Lower bounds from smaller clusters, for charges (−1, −3, +2, +2) of masses (2, 2, 1.5, 1) in a plane

Four point charges move in a continuous plane, with H = Σ pᵢ²/2mᵢ + Σᵢ<ⱼ qᵢqⱼ/rᵢⱼ and ħ = 1. Particles 1 to 4 have charges −1, −3, +2, +2 and masses 2, 2, 1.5, 1. E is the bottom of the spectrum, at zero total momentum. Labels such as 13 name groups of particles. Bound E by splitting H.

Bounds are rounded outwards (lower ones down, upper ones up), with each ν in the sums over pairs rounded down. Gaps, and percentages of them, come from the printed numbers.

If H is split into pieces, E is at least the sum of their ground energies. An attraction −g/r with kinetic energy νk²/2, where the momentum k is conjugate to the separation, has the ground energy −2g²/ν. An isolated pair has ν = 1/mᵢ + 1/mⱼ:
attracting pairs | g | ν | energy alone
13 | 2 | 7/6 | −48/7
14 | 2 | 1.5 | −16/3
23 | 6 | 7/6 | −432/7
24 | 6 | 1.5 | −48

Drop the repulsions (12, 34) and divide each particle's kinetic energy equally among its attractions. Rounded down, the pairs get ν₁₃ = ν₂₃ = 7/12; ν₁₄ = ν₂₄ = 0.75, so E ≥ −2[4/(7/12) + 4/0.75 + 36/(7/12) + 36/0.75] ≥ −243.81. Better, particle 1 gives 0.59 to 13 and 0.41 to 14; 2 gives 0.74 to 23 and 0.26 to 24; 3 gives 0.06 to 13 and 0.94 to 23; 4 gives 0.13 to 14 and 0.87 to 24. Then ν₁₃ = ν₁₄ = 0.335; ν₂₃ = 0.9966; ν₂₄ = 1, and E ≥ −2[2 × 4/0.335 + 36/0.9966 + 36/1] ≥ −192.01.

At zero total momentum p₁ can be eliminated, and any combination Σcₙpₙ with cⱼ − cᵢ = 1 (and c₁ = 0) is conjugate to the separation of i and j. A semidefinite program picks
k₁₃ = 0.78p₂ + p₃ + 0.68p₄, ν₁₃ = 0.574
k₁₄ = 0.66p₂ + 0.59p₃ + p₄, ν₁₄ = 0.615
k₂₃ = −0.45p₂ + 0.55p₃ − 0.18p₄, ν₂₃ = 1.088
k₂₄ = −0.34p₂ − 0.17p₃ + 0.66p₄, ν₂₄ = 1.336
To three decimals, Σνk² is 0.992p₂² + 1.156p₃² + 1.498p₄² + 0.99p₂·p₃ + 0.997p₂·p₄ + 0.991p₃·p₄, and twice the kinetic energy is p₂² + 1.167p₃² + 1.5p₄² + p₂·p₃ + p₂·p₄ + p₃·p₄. Unrounded, the latter minus the former is positive semidefinite. So E ≥ −2[4/0.574 + 4/0.615 + 36/1.088 + 36/1.336] ≥ −147.02.

A triple can also keep part of a repulsion. Each takes a positive part of the kinetic form, which fixes its three ν (rounded here, with their shares of the isolated values; the rest of each is spent in triples that lack that pair). Its energy is at least inf (hφ)/φ for its Hamiltonian h and any φ > 0 (Barta). Here log φ is a polynomial of 255 terms in compactified distances, and Bernstein expansions verify the infimum. With optimized shares:
234: potential −4.56/r₂₃ − 4.98/r₂₄ + 4/r₃₄, with ν₂₃ = 0.8639 (74%), ν₂₄ = 1.1615 (77%), ν₃₄ = 1.0239 (61%). Its pair 23 alone would have −48.14, and the triple is above −56.539.
123: potential −2/r₁₃ − 1.44/r₂₃ + 1.77/r₁₂, with ν₁₃ = 0.6765 (58%), ν₂₃ = 0.3018 (26%), ν₁₂ = 0.2468 (25%). Its pair 23 alone would have −13.74, and the triple is above −15.302.
124: potential −2/r₁₄ − 1.02/r₂₄ + 1.23/r₁₂, with ν₁₄ = 0.9753 (65%), ν₂₄ = 0.3339 (22%), ν₁₂ = 0.2778 (28%). Its pair 14 alone would have −8.203, and the triple is above −9.693.
No attraction goes to 134. So E ≥ −56.539 − 15.302 − 9.693 ≥ −81.54.

From above, 200 correlated Gaussians give E ≤ −77.80, in ball arithmetic. Relative to that energy:
pieces | E ≥ | gap | seconds
pairs, equal shares | −243.81 | 213% | –
pairs, tuned shares | −192.01 | 147% | –
pairs, mixed momenta | −147.02 | 89% | 0.04
triples | −81.54 | 4.8% | 200
Thus −81.54 ≤ E ≤ −77.80, from the row for triples. Triples close 95% of the gap that pairs leave.

The rest is uncertified. The triples' own trial energies add up to −80.67, so up to about 23% of their gap comes from bounding them, and the rest from the splitting. With the repulsions dropped, the best triples would give about −143. In the Gaussian state the repulsion is 11.9 (12) and 28.3 (34), or 58% of the pairs' gap of 69.22. Each triple's mean in that state exceeds its bound. The last column is the loss, relative to |E|, of the best splitting without that triple and its copies.
triple | mean | excess, over all copies | loss without it
234 | −55.353 | 1.186 | 44%
123 | −13.991 | 1.311 | 7.1%
124 | −8.462 | 1.231 | 5.2%

The relaxations' optimal ⟨1/r⟩, beside the Gaussian state's:
pairs | coupling | pairs' optimum | triples' optimum | Gaussians
12 | +3 | dropped | 4.3 | 3.95
13 | −2 | 13.9 | 6.1 | 4.46
14 | −2 | 13.0 | 6.3 | 4.70
23 | −6 | 22.1 | 18 | 18.2
24 | −6 | 18.0 | 11 | 11.4
34 | +4 | dropped | 6.5 | 7.07